Weighted clusters for the spin-1/2 ring-exchange model on a bond-depleted square lattice, J = (1, 0.6, 1, 1), K = −0.2

Spins 1/2 sit on an infinite square lattice with 1/8 of its bonds removed. Its 2D cell has eight sites (A1 to A4, B1 to B4), and A2(−1,0) is A2 shifted by (−1,0) cells. Each cell's 14 bonds form four symmetry classes:
class 1, J₁ = 1: A1–B1, A2–B3, A3–B2, A4–B4 (making dimers)
class 2, J₂ = 0.6: A1–A2, A1–A2(−1,0), A3–A4, A3–A4(−1,0) (making chains)
class 3, J₃ = 1: A1–B1(−1,0), A2–B3(−1,0), A3–B2(1,0), A4–B4(1,0) (making dimers)
class 4, J₄ = 1: B1–B2, B3–B4(0,1) (making dimers)
H = Σ J Sᵢ·Sⱼ + K Σ R counts each bond once, with K = −0.2 and ħ = 1. Each cell has a term R on the rings A1–A2(−1,0)–B3(−1,0)–A2, A1–A2–A1(1,0)–B1, A3–A4(−1,0)–B4–A4 and A3–A4–A3(1,0)–B2(1,0). It is the cyclic permutation of the four spins plus its inverse. Bound the ground-state energy per site, e.

Bounds are rounded outwards (lower ones down, upper ones up). Unless stated otherwise, gaps and percentages come from the printed numbers.

Let c₁, c₂, c₃, c₄ be the means of ⟨S·S⟩ over each class and r that of ⟨R⟩ over the rings. Then e = 0.5 c₁ + 0.3 c₂ + 0.5 c₃ + 0.25 c₄ − 0.1 r. One bond has S·S = −3/4, 1/4 at total spin 0, 1, with levels −0.75, 0.25 in classes 1, 3 and 4; −0.45, 0.15 in class 2. R lies between −2 and 2. Term by term, e ≥ −(5/4) × 0.75 − (1/2) × 0.45 − (1/2) × 0.4 = −1.3625.

Any state bounds e from above. These repeat a unit along the given cell vectors, perhaps with commuting or disjoint gates on top, so that interval arithmetic can evaluate them on the infinite lattice.
optimized unit | repeated by | e ≤
eight unentangled spins | (1,0) (0,1) | −0.3875 + 10⁻⁶
one 16-site cluster | (2,0) (1,−1) | −0.5176
one 16-site cluster joined by four 4-site gates | (2,0) (1,−1) | −0.5645

For Anderson's cluster bound, spread one cell's total couplings, 4 for c₁, 2.4 for c₂, 4 for c₃, 2 for c₄ and −0.8 for r, over the matching terms in a cluster, to make an operator W. Averaged over its symmetry copies, ⟨W⟩ = 8e in the ground state, so e ≥ λ/8 for its lowest eigenvalue λ. The weights can be tuned, and other terms added with weights that cancel over equivalent places, since neither changes that average. These are five of 46 clusters tried with tuned weights, each the best trade-off of bound and simplicity in its size range, except III, picked as a weaker contrast:
I, A1 with its four neighbours and two further sites: A1, A2(−1,0), A2, B1(−1,0), B1, A1(−1,0), B2(−1,0)
II, A1 with its four neighbours and four further sites: A1, A2(−1,0), A2, B1(−1,0), B1, A1(−1,0), A1(1,0), B2(−1,0), B2
III, a hexagon with four of its eight neighbours: A1, B1, B2, A3(−1,0), B2(−1,0), B1(−1,0), A1(1,0), A3(−2,0), A2, A4(−2,0)
IV, A1 with its four neighbours and six further sites: A1, A2(−1,0), A2, B1(−1,0), B1, A1(−1,0), A1(1,0), B3(−1,0), B2(−1,0), B2, B3(−2,0)
V, A1 with its four neighbours and eight further sites: A1, A2(−1,0), A2, B1(−1,0), B1, A1(−1,0), A1(1,0), B3(−1,0), B2(−1,0), B2, B3(−2,0), B3, A2(1,0)

The table has certified lower bounds on e, with the number of free weights in brackets. The gap is from a row's best bound to the best trial state's energy, relative to 0.5395, that state's depth below the infinite-temperature energy −0.025.
cluster | sites | bonds by class | equal weights | tuned weights | added pair terms | added four-site terms | gap | seconds
I | 7 | 2+3+1+1 | −0.7602 | −0.6836 (3) | −0.6749 (5) | none free | 20% | <0.1
II | 9 | 2+4+2+2 | −0.7285 | −0.6570 (7) | −0.6543 (15) | −0.6538 (33) | 17% | 0.4
III | 10 | 2+4+4+2 | −0.7982 | −0.7246 (2) | −0.7226 (3) | none free | 29% | 0.2
IV | 11 | 3+4+4+2 | −0.6868 | −0.6417 (11) | −0.6283 (29) | not run | 12% | 0.9
V | 13 | 4+5+5+2 | −0.6797 | −0.6337 (15) | −0.6221 (47) | not run | 11% | 8
On V, tuned weights close 40% of the gap from −0.6797 and added pair terms 10%. The 9 sites of II beat the 10 of III by 0.0688.

Number the sites of IV from 1 to 11. Each row's terms share its weight evenly.
for | terms | equal weight | mean in a ground state of that W | tuned weight
c₁ | 1–5 | 4/3 | −0.329 | 2.96
c₁ | 2–8 | 4/3 | −0.484 | 0.53
c₁ | 4–6 | 4/3 | −0.564 | 0.51
c₂ | 1–2 | 0.6 | −0.333 | 1.64
c₂ | 1–3 | 0.6 | −0.406 | 0.79
c₂ | 2–6 | 0.6 | −0.224 | 0.23
c₂ | 3–7 | 0.6 | −0.340 | −0.26
c₃ | 1–4 | 1 | −0.217 | 2.6
c₃ | 2–11 | 1 | −0.268 | 0.84
c₃ | 3–8 | 1 | −0.420 | −0.12
c₃ | 5–7 | 1 | −0.504 | 0.68
c₄ | 4–9 | 1 | −0.347 | 0.9
c₄ | 5–10 | 1 | −0.329 | 1.1
r | 1–2–8–3 | −4/15 | 1.189 | −0.26
r | 6–2–1–4 | −4/15 | 0.671 | −0.29
r | 1–3–7–5 | −4/15 | 1.106 | −0.25
Equal weights let c₃ be −0.504 on 5–7 but −0.217 on the equivalent 1–4. Tuning gives these two terms the weights 0.68 and 2.6, and both means become −0.368 in a mixture of the tuned W's lowest states. For total Sᶻ = 1/2, 3/2, 5/2, 7/2, 9/2, W's lowest levels are −5.1335, −5.1335, −4.7625, −3.5655, −2.2326, and no other sector goes below the least of them. With these rounded weights, interval Cholesky factorization proves W ≥ −5.1335, so e ≥ −0.6417.

That optimum still tells apart operators that the lattice makes equivalent. Added terms equalize the sets (a), (b) and (c) in turn, each the best of up to four tried, using four of the 18 further free weights.
set | added terms | mean just before its turn | weight
(a) | S·S on 1–9 | 0.177 | −0.706
(a) | S·S on 7–10 | 0.239 | 0.706
(b) | S·S on 4–5 | 0.174 | −0.535
(b) | S·S on 8–11 | 0.232 | 0.344
(b) | S·S on 9–10 | 0.196 | 0.191
(c) | S·S on 1–10 | 0.169 | −0.686
(c) | S·S on 6–9 | 0.218 | 0.686
The 16 earlier weights are now 2.601, 0.676, 0.723, 1.683, 0.773, 0.237, −0.293, 2.304, 0.98, −0.134, 0.85, 0.895, 1.105, −0.241, −0.296, −0.263. With this rounding, W ≥ −5.0573, so e ≥ −0.6322, a gain of 0.0095. With unrounded weights, the three steps bring 50%, 26% and 24% of the gain. The table's −0.6283 comes from a separate certificate, with all 29 free weights tuned to seven decimals.

The best lower bound is the table's entry for V with added pair terms, whose certificate isn't printed. So −0.6221 ≤ e ≤ −0.5645, which is 0.1770 to 0.2346 below the unentangled state's −0.3875. Diagonalizing 16 sites with periods (2,0) (0,1) gives an uncertified −0.6245, which the lower bound rules out for the infinite lattice.
uncertified mean | optimum of cluster V | best trial state | difference × coefficient in e
c₁ | −0.3609 | −0.3563 | 0.0023
c₂ | −0.3018 | −0.2723 | 0.0089
c₃ | −0.3600 | −0.3578 | 0.0011
c₄ | −0.4127 | −0.3458 | 0.0167
r | 0.6788 | 0.3937 | 0.0285
The last column adds up to 0.0575, which differs from cluster V's gap of 0.0576 owing to rounding.

Retuning cluster V, without added terms, at other values of K gives these bounds, beside some of its uncertified means:
K | e ≥ | r
−0.8 | −0.8976 | 1.01
−0.6 | −0.7998 | 0.94
−0.4 | −0.7104 | 0.84
0 | −0.5807 | 0.33
0.2 | −0.5880 | −0.62
0.6 | −0.7834 | −1.17
Used as a trial state at another K, the original ground state has energy e + (0.5 r)(K + 0.2), which can't be below that row's bound. Since e ≤ −0.5645, K = 0.2 gives r ≥ (−0.5880 + 0.5645)/0.2 ≥ −0.118 and K = −0.8 gives r ≤ (−0.8976 + 0.5645)/(−0.3) ≤ 1.111.